Testing eight moments of four fermion modes

The c are fermion operators, and n = c†c. Does any state have these means?
  (a) ⟨n₁⟩ = 0.14, ⟨n₂⟩ = 0.64, ⟨n₁n₂⟩ = 0.14, ⟨n₁n₄⟩ = 0.04, ⟨n₂n₃⟩ = 0.36, ⟨n₁c†₂c₃⟩ = 0.18, ⟨n₂c†₁c₄⟩ = 0.04, ⟨c†₁c†₃c₄c₂⟩ = −0.08
  (b) ⟨n₁⟩ = 0.15, ⟨n₂⟩ = 0.9, ⟨n₁n₂⟩ = 0.05, ⟨n₁n₄⟩ = 0.05, ⟨n₂n₃⟩ = 0.8, ⟨n₁c†₂c₃⟩ = 0.05, ⟨n₂c†₁c₄⟩ = 0.05, ⟨c†₁c†₃c₄c₂⟩ = −0.05
  (c) ⟨n₁⟩ = 0.9, ⟨n₂⟩ = 0.45, ⟨n₁n₂⟩ = 0.4, ⟨n₁n₄⟩ = 0.45, ⟨n₂n₃⟩ = 0.25, ⟨n₁c†₂c₃⟩ = 0.2, ⟨n₂c†₁c₄⟩ = 0.2, ⟨c†₁c†₃c₄c₂⟩ = −0.2
  (d) ⟨n₁⟩ = 0.3, ⟨n₂⟩ = 0.7, ⟨n₁n₂⟩ = 0.2, ⟨n₁n₄⟩ = 0.05, ⟨n₂n₃⟩ = 0.05, ⟨n₁c†₂c₃⟩ = 0.1, ⟨n₂c†₁c₄⟩ = 0.4, ⟨c†₁c†₃c₄c₂⟩ = −0.15

(a) For A = x₁·n₁ + x₂·n₂ + x₃·c†₃c₂ + x₄·c†₄c₁ with real x, every state has ⟨A†A⟩ = xᵀMx ≥ 0 (the G condition). Here Mᵢⱼ is the real part of ⟨Oᵢ†Oⱼ⟩, for the operators O in A. The given means are real, so the adjoint of each operator has the same mean:
  M₁₁ = ⟨n₁⟩; M₁₂ = ⟨n₁n₂⟩; M₁₃ = ⟨n₁c†₂c₃⟩; M₁₄ = 0
  M₂₂ = ⟨n₂⟩; M₂₃ = 0; M₂₄ = ⟨n₂c†₁c₄⟩
  M₃₃ = ⟨n₂⟩ − ⟨n₂n₃⟩; M₃₄ = −⟨c†₁c†₃c₄c₂⟩
  M₄₄ = ⟨n₁⟩ − ⟨n₁n₄⟩
With the given numbers, M = [[0.14, 0.14, 0.18, 0], [0.14, 0.64, 0, 0.04], [0.18, 0, 0.28, 0.08], [0, 0.04, 0.08, 0.1]]. No principal 2 × 2 minor is negative. Completing squares,
  50xᵀMx = (1/5)(2x₂ + 4x₃ + 5x₄)² + (1/7)(7x₁ + 7x₂ + 9x₃)² + (1/605)(121x₂ − 53x₃)² − (4586/847)x₃².

The squared forms are independent, so a negative coefficient makes xᵀMx negative for some x, and no state has these means. For example, A = 3n₁ − n₂ − 2c†₃c₂ + 2c†₄c₁ demands 13⟨n₁⟩ + 5⟨n₂⟩ − 6⟨n₁n₂⟩ − 4⟨n₁n₄⟩ − 4⟨n₂n₃⟩ − 12⟨n₁c†₂c₃⟩ − 4⟨n₂c†₁c₄⟩ + 8⟨c†₁c†₃c₄c₂⟩ ≥ 0, but 13·0.14 + 5·0.64 − 6·0.14 − 4·0.04 − 4·0.36 − 12·0.18 − 4·0.04 + 8·(−0.08) = −0.38.

(b) With the given numbers, M = [[0.15, 0.05, 0.05, 0], [0.05, 0.9, 0, 0.05], [0.05, 0, 0.1, 0.05], [0, 0.05, 0.05, 0.1]]. Completing squares,
  20xᵀMx = (1/2)(x₁ + 2x₃ + x₄)² + (1/6)(−x₁ + 2x₂ + 3x₄)² + (1/21)(7x₁ + 4x₂)² + (116/7)x₂².

No square has a negative coefficient, which proves nothing by itself. But the means are those of −|1100⟩ − |1010⟩ − |1001⟩ + 4|0110⟩ + |0101⟩ (created in the order of the modes), of squared norm 20.

(c) With the given numbers, M = [[0.9, 0.4, 0.2, 0], [0.4, 0.45, 0, 0.2], [0.2, 0, 0.2, 0.2], [0, 0.2, 0.2, 0.45]]. Completing squares,
  20xᵀMx = 4(x₁ + x₃ + x₄)² + (1/5)(−4x₁ + 4x₂ + 5x₄)² + (2/135)(27x₁ + 28x₂)² − (157/27)x₂².

No state has these means: A = n₁ − n₂ − 2c†₃c₂ + c†₄c₁ demands 2⟨n₁⟩ + 5⟨n₂⟩ − 2⟨n₁n₂⟩ − ⟨n₁n₄⟩ − 4⟨n₂n₃⟩ − 4⟨n₁c†₂c₃⟩ − 2⟨n₂c†₁c₄⟩ + 4⟨c†₁c†₃c₄c₂⟩ ≥ 0, but 2·0.9 + 5·0.45 − 2·0.4 − 0.45 − 4·0.25 − 4·0.2 − 2·0.2 + 4·(−0.2) = −0.2.

(d) With the given numbers, M = [[0.3, 0.2, 0.1, 0], [0.2, 0.7, 0, 0.4], [0.1, 0, 0.65, 0.15], [0, 0.4, 0.15, 0.25]]. Completing squares,
  20xᵀMx = (2/3)(3x₁ + 2x₂ + x₃)² + (1/5)(8x₂ + 3x₃ + 5x₄)² + (2/1185)(−46x₂ + 79x₃)² − (398/79)x₂².

No state has these means: A = n₁ − n₂ − c†₃c₂ + 2c†₄c₁ demands 5⟨n₁⟩ + 2⟨n₂⟩ − 2⟨n₁n₂⟩ − 4⟨n₁n₄⟩ − ⟨n₂n₃⟩ − 2⟨n₁c†₂c₃⟩ − 4⟨n₂c†₁c₄⟩ + 4⟨c†₁c†₃c₄c₂⟩ ≥ 0, but 5·0.3 + 2·0.7 − 2·0.2 − 4·0.05 − 0.05 − 2·0.1 − 4·0.4 + 4·(−0.15) = −0.15.